Bound states of a network with eight attractive vertices and three leads

The wires are BL, CE, CF, DE, FG, GH, HI, HJ, KL of length 1; AB, AC, AD, JK of length 2. Half-infinite leads start at H (two of them) and J. A continuous ψ has the energy ∫ψ′² + Σαψ(vertex)², with α = −3/2 at B, F and H; α = −1 at E, G, K and L; α = −1/2 at D; α = 0 at A, C, I and J. Count the levels λ = −κ² below the continuum, and bound them.

Bounds on λ and κ are rounded outwards (lower ones down, upper ones up), and for the supersolution κ coth κℓ is rounded down and κ/sinh κℓ up. Percentages and factors come from the printed bounds, and are rounded up.

For given vertex values, named after the vertices, the least energy is approached with ψ linear on the wires and nearly constant on the leads:

3A²/2 + 5C²/2 + D² + E² + F²/2 + G² + 3H²/2 + I² + 3J²/2 + K²/2 + L² − AB − AC − AD − 2BL − 2CE − 2CF − 2DE − 2FG − 2GH − 2HI − 2HJ − JK − 2KL
= (I − H)² + (D − A/2 − E)² + (1/2)(F − 2C − 2G)² − (G + 2C + H)² + (3/2)(H + 4C/3 − 2J/3)² + (5/6)(J + 8C/5 − 3K/5)² + (1/5)(K + 4C − 5L)² − 4(L + B/4 − C)² + (1/4)(B − 2A − 4C)² + (1/4)(A − 10C − 2E)² − (57/2)(C + 4E/19)² + (5/19)E².

With three negative squares, there are exactly three negative levels.

Cutting every wire at its midpoint lowers all levels, and forcing ψ = 0 at a vertex's neighbours raises the lowest. Either way, each attractive vertex is left at the centre of a star, whose κ solves one equation.

vertex | cut star | pinned star
B | κ[tanh(κ/2) + tanh(κ)] = 3/2, κ ≤ 1.133 | unbound: Σ1/ℓ = 3/2 ≥ 3/2
D | κ[tanh(κ/2) + tanh(κ)] = 1/2, κ ≤ 0.602 | unbound: Σ1/ℓ = 3/2 ≥ 1/2
E, G, L | κ[2 tanh(κ/2)] = 1, κ ≤ 1.044 | unbound: Σ1/ℓ = 2 ≥ 1
F | κ[2 tanh(κ/2)] = 3/2, κ ≤ 1.307 | unbound: Σ1/ℓ = 2 ≥ 3/2
H | κ[2 + 3 tanh(κ/2)] = 3/2, κ ≤ 0.539 | unbound: Σ1/ℓ = 3 ≥ 3/2
K | κ[tanh(κ/2) + tanh(κ)] = 1, κ ≤ 0.888 | unbound: Σ1/ℓ = 3/2 ≥ 1

So λ₁ ≥ −1.71. No pinned star binds, though the network does.

For given vertex values, the least energy plus κ²∫ψ² is a quadratic form. Its matrix Q has the diagonal α + κ×(leads) + Σκ coth κℓ and the off-diagonals −κ/sinh κℓ. At κ = 0.96, (κ coth κℓ, κ/sinh κℓ) is (1.289, 0.862) for ℓ = 1; (1.002, 0.288) for ℓ = 2. Rounded down and applied to (11, 100, 6, 6, 7, 12, 9, 4, 3, 7, 61, 88), Q gives

A: 3.006×11 − 0.288×(100 + 6 + 6) = 0.81
B: 0.791×100 − 0.288×11 − 0.862×88 = 0.076
C: 3.580×6 − 0.288×11 − 0.862×(7 + 12) = 1.934
D: 1.791×6 − 0.288×11 − 0.862×7 = 1.544
E: 1.578×7 − 0.862×(6 + 6) = 0.702
F: 1.078×12 − 0.862×(6 + 9) = 0.006
G: 1.578×9 − 0.862×(12 + 4) = 0.41
H: 4.287×4 − 0.862×(9 + 3 + 7) = 0.77
I: 1.289×3 − 0.862×4 = 0.419
J: 3.251×7 − 0.862×4 − 0.288×61 = 1.741
K: 1.291×61 − 0.288×7 − 0.862×88 = 0.879
L: 1.578×88 − 0.862×(100 + 61) = 0.082

Such a positive vector with no negative row (a supersolution) makes Q positive semidefinite, so λ₁ ≥ −0.9216. In general Q has one negative pivot for each level below −κ². Take the pivots from A to L.

At κ = 0.956 they are 3.00, 0.758, 3.54, 1.76, 0.935, 0.817, 0.664, 3.15, 1.05, 2.95, 1.26, 3.5×10⁻⁵, and at 0.955 the negative one is L's −0.0048, so −0.9140 ≤ λ₁ ≤ −0.9120.
At κ = 0.857 they are 2.74, 0.611, 3.34, 1.61, 0.730, 0.652, 0.259, 0.878, 0.337, −0.276, 1.52, 0.959, and at 0.856 the negative ones are J's −1.5 and L's −0.053, so −0.7345 ≤ λ₂ ≤ −0.7327.
At κ = 0.487 they are 1.95, 0.132, 2.64, 1.05, −0.181, 1.22, 0.395, 0.366, −1.45, 4.09, 0.682, 0.050, and at 0.486 the negative ones are E's −0.19, I's −2.1 and L's −0.24, so −0.23717 ≤ λ₃ ≤ −0.23619.

Against those upper bounds, κ² of the deepest cut stars overstates the binding energies by at most 88%, 76% and a factor of 4.7, and the supersolution, with κ set just above the numerical ground state's, overstates the first by at most 1.1%.

With R the inverse of the zero-energy form's matrix, changing one α by −1/Rᵥᵥ makes that form singular, and a level passes through zero.

vertex | α | Rᵥᵥ | the count becomes
A | 0 | 8/15 | 4 for α < −15/8 ≈ −1.88
B | −3/2 | 4 | 4 for α < −7/4
C | 0 | 2/15 | 4 for α < −15/2
D | −1/2 | 68/15 | 4 for α < −49/68 ≈ −0.721
E | −1 | 19/5 | 4 for α < −24/19 ≈ −1.26
F | −3/2 | 98/15 | 4 for α < −81/49 ≈ −1.65
G | −1 | 1 | 4 for α < −2
H | −3/2 | 38/15 | 4 for α < −36/19 ≈ −1.89
I | 0 | 53/15 | 4 for α < −15/53 ≈ −0.283
J | 0 | 47/15 | 4 for α < −15/47 ≈ −0.319
K | −1 | 77/15 | 4 for α < −92/77 ≈ −1.19
L | −1 | 2/15 | 4 for α < −17/2